Is there a gap in a qutrit chain with the moves 01 ↔ 10 and 02 ↔ 11?

Each site of an infinite chain has the states |0⟩, |1⟩, |2⟩, and H = Σhᵢ, where hᵢ acts on 2 consecutive sites as P₁ + 2P₂ + P₃, with orthogonal projectors on
P₁: 2|01⟩ − 3|10⟩
P₂: |02⟩ − 3|11⟩
P₃: the span of |20⟩, |22⟩
Bound Δ, the infimum of the positive spectrum over all finite defects and domain walls between zero-energy states.

All bounds are rounded outwards (lower ones down, upper ones up). The percentage width comes from the printed bounds, as does the percentage after “at least”, which is rounded down.

The moves conserve the count N(1) + 2N(2). Up to period 3, the repeating patterns on which no term acts are 0 and 12.

Upper bounds. H maps a finite defect in such patterns only to other shapes and positions of it, and any positive level among these is at least Δ (z is the Bloch phase per step, tried at ±1). A search of hundreds of defects for low levels gave these examples:
- …2121 12 000… and …1212 022 000… form a closed class, which stays in place. On it 5H = [[14,−3], [−3,16]]. Here the lowest level is (15 − √10)/5 ≤ 2.368.
- …2121 1212… and …1212 02 2121… form a closed class, which stays in place. On it 5H = [[9,−3], [−3,11]]. Here the lowest level is (10 − √10)/5 ≤ 1.368.
- …000 1 000… only hops, in steps of 1. On it 13H = 13 − 6z − 6z⁻¹. At z = 1 this is 1/13.
- …000 1212… reaches more than 1000 shapes. Keeping 3, 10, 40, 200, 1000 of them, always adding the narrowest neighbour (widths up to 3, 4, 5, 7, 8), and minimizing ⟨H²⟩/⟨H⟩, which ignores zero modes, gives Δ ≤ 0.645, 0.140, 0.0781, 0.0492, 0.0466.

On 3 sites, h₁+h₂ splits the strings on which it acts into connected classes:
001 010 100: [[4,−6,0], [−6,13,−6], [0,−6,9]]/13, eigenvalues 0, 7/13, 19/13
002 011 020 101 110: [[13,−39,0,0,0], [−39,137,0,−30,0], [0,0,78,0,−39], [0,−30,0,65,−30], [0,0,−39,−30,162]]/65, characteristic polynomial 4225x⁵ − 29575x⁴ + 70925x³ − 67325x² + 21714x − 144, eigenvalues 0.00677, 0.701, 1.06, 2.38, …
012 021 102 111: [[20,0,−30,0], [0,13,0,−39], [−30,0,58,−39], [0,−39,−39,234]]/65, characteristic polynomial x(325x³ − 1625x² + 1502x − 157), eigenvalues 0, 0.120, 1.06, 3.82
022 112 (and 1 more with this spectrum): [[6,−3], [−3,9]]/5, characteristic polynomial 5x² − 15x + 9, eigenvalues (15 − 3√5)/10, (15 + 3√5)/10
120 (and 3 more with this spectrum): 1
201 210: [[17,−6], [−6,9]]/13, characteristic polynomial 13x² − 26x + 9, eigenvalues (13 − 2√13)/13, (13 + 2√13)/13
220 (and 1 more with this spectrum): 2

Lower bounds. Let εₘ be the least nonzero level of m consecutive terms with open ends. Terms more than 1 apart commute, so their products are ≥ 0, and ‖h‖ ≤ 2. Squaring the block and adding its translates, as Knabe did, then gives Δ ≥ (mεₘ − 2)/(m − 1), which no length below makes positive. More flexibly, a semidefinite program makes Σᵢⱼhᵢhⱼ/(m − |i − j|) − γΣhᵢ/m + Y⊗1 − 1⊗Y ≥ 0 on the block, where Y acts on the excited states of m − 1 terms, within each class of strings that they connect. Over all translates Y cancels and only distant products are missing, so H² ≥ γH and Δ ≥ γ.
m | largest matrix | εₘ ≥ | in the class of | unknowns in Y | γ | seconds
2 | 5 | 0.00677 | 002 | 4 | fails (≈ −1.7) | 0.02
3 | 12 | 0.00201 | 0012 | 39 | fails (≈ −0.094) | 0.04
4 | 30 | 0.00245 | 00012 | 251 | 0.0385 | 0.3
5 | 76 | 0.00258 | 000012 | 1551 | 0.0436 | 2
6 | 196 | 0.00263 | 0000012 | – | not run | 0.2

What mattered at m = 5. Each version of that inequality is limited by a worst block state (uncertified), whose products at distance 0, 1, … add up to about the best γ, in units of its energy. With Y = 0 it has 46, 50, 4, ≈0, ≈0% of its energy on successive terms, whereas Y forces equal shares.
version | % of its energy in the leading parts of h | products by distance | γ
Y = 0 | P₂: 95, P₃: 4, P₁: 1 | 1.951, −2.349, 0.039, ≈0, ≈0 | none
no products beyond distance 1 | P₂: 89, P₁: 9, P₃: 2 | 1.894, −2.380 | none
full | P₂: 83, P₁: 16, P₃: 1 | 1.8316, −2.1819, 0.3796, 0.0128, 0.0016 | 0.0436

So 0.0436 ≤ Δ ≤ 0.0466, a width of 6.4% of the upper bound. The level ε₆ ≤ 0.00264, with <1, 1, 3, 23, 61, 12% of its energy on successive terms, lies at least 93% below Δ: the ends put it inside the bulk gap.